26 particles with the Yukawa repulsion exp(−2r)/r in a periodic 3D cell

26 identical classical particles lie in a periodic cell of volume 26, which is the primitive cell of an fcc lattice. They and their images interact by v(r) = exp(−2r)/r. Enclose e₀, the least value of the energy per particle e.

Bounds are rounded outwards (lower ones down, upper ones up). Gaps come from the printed bounds.

The edges are 3.325, 3.325, 3.325, and the wave exp(2πik·x) with indices (n₁ n₂ n₃) has k² = q/22.115, where q = 3n₁² + 3n₂² + 3n₃² − 2n₁n₂ − 2n₁n₃ − 2n₂n₃. Take Ewald's split v = s + w with s = ∫ exp(−τr²) exp(−1/τ) dτ/√(πτ) over τ > π, and let a hat denote the Fourier transform. Then e = b + ½ Σ s(r) + ½ Σ m ŵ(k). The first sum is over a particle's partners and images, averaged over particles, and the second over k ≠ 0, with m = |Σ exp(2πik·x)|²/676. The constant is b = [ŵ(0) − w(0)]/2 = 0.84012. Both sums are nonnegative, so e₀ ≥ 0.8401.

A Bravais lattice fits if its reciprocal basis has integer indices with determinant ±26. The best found are:
basis | q | first three r (partners) | ½ Σ s | ½ Σ m ŵ | e, at most
(1 −1 −2) (2 3 0) (2 −1 2) | 20, 27, 27 | 1.015 (2), 1.047 (2), 1.085 (2) | 0.0245 | 0.0247 | 0.8894
(2 −1 1) (2 3 3) (3 2 0) | 20, 24, 27 | 0.991 (2), 1.015 (2), 1.093 (2) | 0.0265 | 0.0263 | 0.8930
(1 3 1) (1 0 3) (4 2 2) | 19, 24, 32 | 0.949 (2), 1.055 (2), 1.122 (2) | 0.0277 | 0.0276 | 0.8955
(2 3 1) (1 0 3) (2 −1 −1) | 20, 24, 24 | 0.974 (2), 0.991 (2), 1.07 (2) | 0.02904 | 0.02814 | 0.8974
The best of 304 numerical descents is lower by 0.0046. A particle's nearest partners average 0.46 at 1.01, 0.92 at 1.03–1.04, 0.92 at 1.05–1.06, 6.69 at 1.08–1.15, 1.38 at 1.17–1.19 and 0.46 at 1.24, and its verified energy gives e₀ ≤ 0.8848.

Following Delsarte and Yudin, move a function g(x) = Σ g_k cos(2πk·x)/26 from the first sum to the second. Both stay nonnegative if g lies below s summed over images and g_k ≥ −ŵ(k), and the bound rises by [g₀ − g(0)]/2. Linear programs find g, and Taylor bounds on boxes prove the inequality. Gaps are relative to the 0.0447 between b and the upper bound. Unused waves have g_k = 0, so their ½ Σ m ŵ is dropped, which is listed for the best trial on the same scale. The relaxed (dual) optimum can give an unused wave an impossible m ≤ −0.002, and the first with k² < 5.5 is named.
q up to | waves | lower bound | gap | dropped | violated | seconds
8 | 26 | 0.8459 | 87% | 49% | m(2 2 1) = −0.056 | 0.3
16 | 64 | 0.8564 | 64% | 46% | m(3 2 2) = −0.010 | 0.3
27 | 168 | 0.8722 | 28% | 4.9% | m(4 3 1) = −0.15 | 0.4
52 | 410 | 0.8790 | 13% | under 0.1% | m(5 4 3) = −0.062 | 1.3
80 | 748 | 0.8794 | 12% | under 0.1% | m(6 5 4) = −0.0085 | 2.6
108 | 1242 | 0.8794 | 12% | under 0.1% | m(7 5 2) = −0.11 | 3.1
So 0.8794 ≤ e₀ ≤ 0.8848.

Some waves of the best certificate, with m averaged over those related by symmetry (uncertified; 0 means zero within the solvers' tolerance):
indices | number | q | k | ŵ | ŵ + g_k | m, relaxed | m, trial
(1 1 1) | 8 | 3 | 0.368 | 0.638 | 0.663 | 0 | 0.0001
(1 1 0) | 6 | 4 | 0.425 | 0.465 | 0.482 | 0 | 3×10⁻⁵
(2 1 1) | 12 | 8 | 0.601 | 0.160 | 0.159 | 0 | 0.0002
(2 2 1) | 24 | 11 | 0.705 | 0.0810 | 0.0729 | 0 | 0.00061
(2 2 2) | 8 | 12 | 0.737 | 0.0654 | 0.0561 | 0 | 0.0025
(2 2 0) | 6 | 16 | 0.851 | 0.0289 | 0.0188 | 0 | 0.00053
(3 2 2) | 24 | 19 | 0.927 | 0.0162 | 0.00714 | 0 | 0.0060
(3 2 1) | 24 | 20 | 0.951 | 0.0134 | 0.00498 | 0 | 0.0064
(3 3 2) | 24 | 24 | 1.042 | 0.00645 | 0 | 0.030 | 0.039
(3 3 1) | 24 | 27 | 1.105 | 0.00378 | 0 | 0.19 | 0.040
(3 3 3) | 8 | 27 | 1.105 | 0.00378 | 0 | 0.34 | 0.76
(4 2 2) | 12 | 32 | 1.203 | 0.00159 | 0 | 0.22 | 0.0085
(4 3 2) | 48 | 35 | 1.258 | 0.000953 | 0 | 0.029 | 0.0076
(3 3 0) | 6 | 36 | 1.276 | 0.000805 | 0 | 0.11 | 0.68
(4 3 3) | 24 | 36 | 1.276 | 0.000805 | 0 | 0.059 | 0.016
Over all waves, and from unrounded values, the trial's ½ Σ (ŵ + g_k) m is 61% of the gap, with 11% from (2 2 2), and its pairs' s − g is the rest.

The infinite fcc crystal has e = 0.8802. That lies within the enclosure, so no frustration is proved.